8 repelling beads joined by 14 springs

Classical beads a to h move in three dimensions. Each of the springs ab, ac, bc, bd, bh, cd, ch, de, df, ef, eg, eh, fg, fh has the energy r²/2, and each of the 28 pairs of beads adds 1/r, r being their distance. Springs can cross. Enclose the lowest energy E₀.

Bounds are rounded outwards (lower ones down, upper ones up) after allowing for numerical error, which can move even a round value, the best c is rounded down, and energies in other dimensions are rounded up. Unless stated otherwise, gaps come from the printed bounds.

For any w > 0, 1/r ≥ m(w) − wr²/2 with m = (3/2)w^(1/3), and equality at w = 1/r³. Giving each pair a weight w leaves Σ m(w) plus a quadratic form in the positions, with the matrix Ω = L − L(w), where L is the springs' graph Laplacian and L(w) that of the weights. So Ω ⪰ 0 proves E₀ ≥ Σ m(w).

Equal weights. The degrees are 2, 4, 4, 4, 4, 4, 2, 4, and det(λ − L) = λ(λ − 1)(λ − 4)²(λ − 5)²(λ² − 9λ + 16). Its lowest nonzero root, 1, must cover the eigenvalue 8w of L(w), so w = 0.125 and E₀ ≥ 20.99.

Paths. There are 14, 9, 4, 1 pairs at graph distances D = 1, 2, 3, 4. Try w = c/D³. By Cauchy–Schwarz a pair's r² is at most D times the sum of r² along a shortest path, so it loads each spring there by c/D², shared equally among such paths. The loads, divided by c, are
bd bh cd ch de df eh fh: 1 + (7/4)/4 + 1/9 + (1/4)/16 = 1.5642
ab ac eg fg: 1 + 1/4 + 1/9 + (1/2)/16 = 1.3924
bc ef: 1
Loads up to 1 keep Ω ⪰ 0, so c ≈ 0.6393. The unrounded c gives m ≈ 1.2922, 0.6461, 0.4307, 0.3230 and E₀ ≥ 25.95. Testing Ω directly allows c = 0.679, for 26.47.

Free weights. E is convex in the Gram matrix of the beads, so its minimum in 7 dimensions is easy to find, and its unrounded distances give the best w, here rounded down.
pairs | D | r | w | m | r in 3D
ab ac eg fg | 1 | 1.143 | 0.67 | 1.3126 | 1.14
bc ef | 1 | 0.877 | 1.48 | 1.7094 | 0.87
bd bh cd ch de df eh fh | 1 | 1.217 | 0.554 | 1.2320 | 1.22
ad ah dg gh | 2 | 2.124 | 0.104 | 0.7054 | 2.13
be bf ce cf | 2 | 2.090 | 0.109 | 0.7165 | 2.00–2.18
dh | 2 | 1.083 | 0.786 | 1.3843 | 1.08
ae af bg cg | 3 | 3.083 | 0.0341 | 0.4864 | 3.09
ag | 4 | 4.107 | 0.0144 | 0.3649 | 4.11
Ω has the diagonal 0.369, 0.49, 0.49, 0.79, 0.49, 0.49, 0.369, 0.79, and exact elimination finds only the positive pivots 0.369, 0.195, 0.02, 0.105, 0.02, 0.01, 0.003. So E₀ ≥ 27.907. Weights of 14 digits (<0.01 s) give 27.9223, and with the best of 150 descents in 3D,
27.9223 ≤ E₀ ≤ 27.9279.

Relative to the upper bound, the gap is 25% with equal weights, 7.1% with paths, 5.2% with the best c and 0.020% with free weights. The relaxed optimum spans 4 dimensions (numerically), with Σx² = 12.4, 0.587, 0.384, 0.384 along its principal axes. The trial has Σx² = 12.5, 0.764, 0.585. Of the gap, from unrounded values, under 0.1% is the quadratic form Ω, and the tangents lose over 99.9%, led by the row of be (99.1%). The best energies found in 1D (30.8800) and in 2D (28.1452) obey the same bound.